The equation of state of the Hubbard model on a chain with triangles, hexagons and four sites per cell

Spin-½ electrons move on an infinite one-dimensional lattice with sites A, B, C and D in each cell. Each cell's bonds, with the far end's cell offset in brackets, are of five types:
  α: A–B
  β: A–D, B–D
  γ: C–D
  δ: B–A(1)
  ζ: C–C(1)
Each site has three bonds.

  H = −Σ_bonds t T_ij + Σ_sites U d_i,

with T_ij = Σ_σ (c†_iσ c_jσ + h.c.), n_i = n_i↑ + n_i↓ and d_i = n_i↑ n_i↓. Here t = 1 and U = 6. Let e(n) be the ground-state energy per site at n electrons per site. What do bounds on it prove about the chemical potential, the charge gap at n = 1/2 and phase separation?

Bounds are rounded outwards (lower ones down, upper ones up), and the lines' intercepts down. Percentages come from the printed numbers.

Lower bounds come from Anderson's argument. In a symmetry-averaged state equivalent terms have equal means, so one cell of H − μ Σ n_i has the same mean as any cluster operator h with the same total coefficient for each type of term. That mean is at least the lowest level of h over all particle numbers, or the sum of these if several clusters share h. The equivalent sites are A ~ B. The coefficients are optimized on the sites A0 B0 C0 D0 A1 (I) and A0 B0 C0 D0 C1 (II), and then on A0 B0 C0 D0 A1 B1 C1 D1, there with T_ij and S_i·S_j allowed on further pairs (S_i the spin at i), in 5 s a point. Sites are named by position, so B1 is site B of cell 1. Upper bounds are from matrix-product states of bond dimension up to 56. The gap between the two is given relative to the energy that the upper bound gains over uncorrelated sites, filled at random so as to minimize just the on-site terms.

At n = 1/2, with sites numbered from 1 as listed, the coefficients on five sites, at μ = −0.91, round to
  h on I = −0.81 T_12 − 0.33 T_14 − 1.06 T_24 − 0.5 T_34 − T_25 + 2.09 d_1 + 6.29 d_2 + 1.54 d_5 + 0.7 d_3 + 3.82 d_4 + 0.2 n_1 + 1.11 n_2 + 0.21 n_5 + 0.05 n_3 + 0.52 n_4.
  h on II = −0.19 T_12 − 0.61(T_14 + T_24)/2 − 0.5 T_34 − T_35 + 2.08(d_1 + d_2)/2 + 3.5 d_3 + 1.8 d_5 + 2.18 d_4 + 0.3(n_1 + n_2)/2 + 0.48 n_3 + 0.38 n_5 + 0.39 n_4.
With 0, 1, 2, … electrons the lowest levels are about 0.00, −1.18, −1.844, −1.844, −1.49, −0.77, 0.59, 2.67, 5.65, 10.66, 18.62 on I; 0.00, −0.72, −1.090, −1.091, −0.85, −0.11, 1.18, 2.58, 4.94, 8.12, 12.66 on II. The proved minima give e ≥ [−1.8442 − 1.0911 − 0.91 × 2]/4 ≥ −1.189.

The table's other lower bounds, including all those on 8 sites, come from separate certificates that are not shown. Unless stated otherwise, what follows uses the better lower bound in each row. Each certificate holds at every density, as a line of slope μ below e(n).
n | lower bound, 5 sites | lower bound, 8 sites | upper bound | uncorrelated sites | gap | the better bound's line
1/4 | −0.722 | −0.708 | −0.642 | 0 | 10% | −0.202 − 2.025n
1/2 | −1.189 | −1.061 | −0.969 | 0 | 9.5% | −0.674 − 0.775n
3/4 | −1.210 | −1.143 | −0.990 | 0 | 15% | −1.155 + 0.015n
1 | −0.754 | −0.670 | −0.532 | 0 | 26% | −3.854 + 3.184n
5/4 | 0.394 | 0.529 | 0.654 | 1.500 | 15% | −6.436 + 5.572n
3/2 | 2.003 | 2.068 | 2.160 | 3.000 | 11% | −8.203 + 6.847n
7/4 | 3.915 | 3.929 | 3.981 | 4.500 | 10% | −9.734 + 7.807n
Exactly, e(0) = 0 and e(2) = 6.

Since e is convex, its slopes on either side of n lie between those of any chords to a lower and a higher density. The best chords give:
  n = 1/4: μ ≥ (−0.708 − 0)/0.25 ≥ −2.84 and μ ≤ (−0.969 + 0.708)/0.25 ≤ −1.04
  n = 1/2: μ ≥ (−1.061 + 0.642)/0.25 ≥ −1.68 and μ ≤ (−0.990 + 1.061)/0.25 ≤ 0.29
  n = 3/4: μ ≥ (−1.143 + 0.969)/0.25 ≥ −0.70 and μ ≤ (−0.532 + 1.143)/0.25 ≤ 2.45
  n = 1: μ ≥ (−0.670 + 0.990)/0.25 ≥ 1.28 and μ ≤ (0.654 + 0.670)/0.25 ≤ 5.30
  n = 5/4: μ ≥ (0.529 + 0.532)/0.25 ≥ 4.24 and μ ≤ (2.160 − 0.529)/0.25 ≤ 6.53
  n = 3/2: μ ≥ (2.068 − 0.654)/0.25 ≥ 5.65 and μ ≤ (3.981 − 2.068)/0.25 ≤ 7.66
  n = 7/4: μ ≥ (3.929 − 2.160)/0.25 ≥ 7.07 and μ ≤ (6 − 3.929)/0.25 ≤ 8.29
The charge gap at n = 1/2, the jump of the slope, is at most 0.29 + 1.68 = 1.97. Chords cannot show that it is positive.

If two densities coexist, e is linear between them. That rules out these pairs, and any that enclose them:
  0 and 1/2: mixed with weights 1/2 and 1/2, they have energy at least −0.531, but e(1/4) ≤ −0.642;
  1/4 and 3/4: mixed with weights 1/2 and 1/2, they have energy at least −0.926, but e(1/2) ≤ −0.969;
  1/2 and 1: mixed with weights 1/2 and 1/2, they have energy at least −0.866, but e(3/4) ≤ −0.990;
  3/4 and 5/4: mixed with weights 1/2 and 1/2, they have energy at least −0.307, but e(1) ≤ −0.532;
  1 and 3/2: mixed with weights 1/2 and 1/2, they have energy at least 0.699, but e(5/4) ≤ 0.654;
  5/4 and 7/4: mixed with weights 1/2 and 1/2, they have energy at least 2.229, but e(3/2) ≤ 2.160;
  3/2 and 2: mixed with weights 1/2 and 1/2, they have energy at least 4.034, but e(7/4) ≤ 3.981.

At a given μ the density minimizes e − μn. A line a + sn and a trial value Φ of e − μn then require a + (s − μ)n ≤ Φ.
  At μ = 0 the state with n = 3/4 reaches −0.990, so n ≥ (−0.990 + 0.674)/(−0.775) ≥ 0.40 and n ≤ (−0.990 + 3.854)/3.184 ≤ 0.90.
  At μ = 2 the state with n = 1 reaches −2.532, so n ≥ (−2.532 + 1.155)/(0.015 − 2) ≥ 0.69 and n ≤ (−2.532 + 6.436)/(5.572 − 2) ≤ 1.10.
  At μ = 4 the state with n = 1 reaches −4.532, so n ≥ (−4.532 + 1.155)/(0.015 − 4) ≥ 0.84 and n ≤ (−4.532 + 6.436)/(5.572 − 4) ≤ 1.22.
  At μ = 6 the state with n = 5/4 reaches −6.846, so n ≥ (−6.846 + 3.854)/(3.184 − 6) ≥ 1.06 and n ≤ (−6.846 + 9.734)/(7.807 − 6) ≤ 1.60.